How much do the electrons of W⁴¹⁺ repel?

W⁴¹⁺ (arsenic-like tungsten) has 33 electrons and a fixed nucleus, with H = Σᵢ(−½∇ᵢ² − 74/rᵢ) + W (continuum, nonrelativistic, atomic units), where W sums 1/rᵢⱼ over 528 pairs. Bound ⟨W⟩ and ⟨Σ1/rᵢ⟩ in an exact ground state, of energy E.

Bounds are rounded outwards (lower ones down, upper ones up). The gap and percentages come from the printed numbers.

The Hartree–Fock determinant [Ar] 3d¹⁰ 4s² 4p³ ⁴S° gives E ≤ −14214. So for any number t, a lower bound L on H + tW gives, in the ground state, t⟨W⟩ ≥ L − E ≥ L + 14214. Smearing the 33 electrons to Gaussians of width s lowers their repulsion, and their difference from a screening charge (charges q shaped like exp(−r²/a²)) has a positive Coulomb energy. Dropping that square gives Onsager's inequality W ≥ Σᵢu(rᵢ) − D, with u(r) = maxₛ[Σq erf(r/√(a² + s²))/r − 1/(√(2π)s)] and D = ΣΣqq′/√(π(a² + a′²)). That leaves independent electrons, whose lowest levels we add up. At t = 0, (q, a) = (1.7, 0.02), (5.8, 0.056), (17.2, 0.15), (8.3, 0.34) gives D ≤ 2911.00 (the unrounded sum of self-energies near 57.6, 240, 787, 80.8 and cross terms near 187, 218, 46.7, 703, 158, 433). At a few radii, with one term for each Gaussian and the smeared electron's self-energy last, adding the terms as rounded:

r | best s | u(r) | screened charge 74 − ru
0.01 | 0.014 | 74 + 112 + 129 + 28 − 28 = 315 | 70.9
0.02 | 0.016 | 62 + 108 + 128 + 27 − 25 = 300 | 68.0
0.05 | 0.025 | 33.1 + 87.1 + 123.2 + 27.3 − 16.0 = 254.7 | 61.3
0.1 | 0.040 | 17.0 + 55.7 + 109.7 + 26.6 − 10.0 = 199.0 | 54.1
0.2 | 0.069 | 8.5 + 29.0 + 78.5 + 24.3 − 5.8 = 134.5 | 47.1
0.5 | 0.20 | 3.40 + 11.59 + 34.24 + 15.39 − 1.99 = 62.63 | 42.7
1 | 0.44 | 1.70 + 5.79 + 17.16 + 8.21 − 0.91 = 31.95 | 42.1

Lower bounds on the filled levels of −½∇² − 74/r + u are 1s² −2438.90, 2s² −464.92, 2p⁶ −450.33, 3s² −159.44, 3p⁶ −152.63, 3d¹⁰ −139.85, 4s² −77.06, 4p³ −74.05, so E ≥ −11519.05 − 2911.00 ≥ −14431. That gap, 217 or 1.5% of the upper bound's size, gets divided by t, so t can't be small, while a large t distorts the atom.

The ground state's kinetic energy is |E| (virial theorem), so rescaling it gives the sharper 2|E| − t⟨W⟩ ≤ 2√(|E||L|). As |E| − √(|E||L|) grows with |E| here, 14214 may stand for |E|. The table shows both versions.

t | L | ⟨W⟩, plain | ⟨W⟩, rescaled
−1 | −17284 | ≤ 3070 | ≤ 2921
−0.95 | −17130 | ≤ 3070 | ≤ 2927
−0.7 | −16377 | ≤ 3090 | ≤ 2981
−0.5 | −15796 | ≤ 3164 | ≤ 3081
−0.2 | −14962 | ≤ 3740 | ≤ 3693
0.2 | −13920 | ≥ 1470 | ≥ 1477
0.5 | −13194 | ≥ 2040 | ≥ 2077
0.7 | −12737 | ≥ 2110 | ≥ 2167
1 | −12094 | ≥ 2120 | ≥ 2205
1.5 | −11157 | ≥ 2038 | ≥ 2161
2 | −10473 | ≥ 1870 | ≥ 2013

At t = −1, the repulsion is gone, and L = −74²(2/2 + 8/8 + 18/18 + 5/32). Hence ⟨W⟩ ≤ 2(14214 − √(14214 × 17284))/(−1) ≤ 2921.

At t = 1, with u and D multiplied by 2, (q, a) = (1.8, 0.021), (6.6, 0.064), (16.8, 0.2), (7.6, 0.53) gives 2D ≤ 4587.01 (the unrounded sum of self-energies near 123, 543, 1126, 87.0 and cross terms near 398, 339, 58.2, 1192, 212, 509) and, per electron, the lower bounds 1s² −2222.02, 2s² −307.98, 2p⁶ −283.82, 3s² −55.87, 3p⁶ −46.59, 3d¹⁰ −29.18, 4s² −13.66, 4p³ −11.05, so H + tW ≥ −7506.47 − 4587.01 ≥ −12094. Hence ⟨W⟩ ≥ 2(14214 − √(14214 × 12094))/1 ≥ 2205.

So 2205 ≤ ⟨W⟩ ≤ 2921, around the determinant's 2784. The width is 26% of that value and 3.3 times the energy gap, and rescaling removed 25% of the plain interval. The virial theorem also gives 74⟨Σ1/rᵢ⟩ = ⟨W⟩ + 2|E|, so ⟨Σ1/rᵢ⟩ is between (2205 + 28428)/74 ≥ 413.9 and (2921 + 28862)/74 ≤ 429.5. The determinant has 2 × 73.46 + 2 × 17.27 + 6 × 17.28 + 2 × 6.77 + 6 × 6.71 + 10 × 6.61 + 2 × 3.37 + 3 × 3.31 ≈ 421.7, subshell by subshell. The ratio of repulsion to nuclear attraction, ⟨W⟩/(⟨W⟩ + 2|E|), lies between 0.070 and 0.094.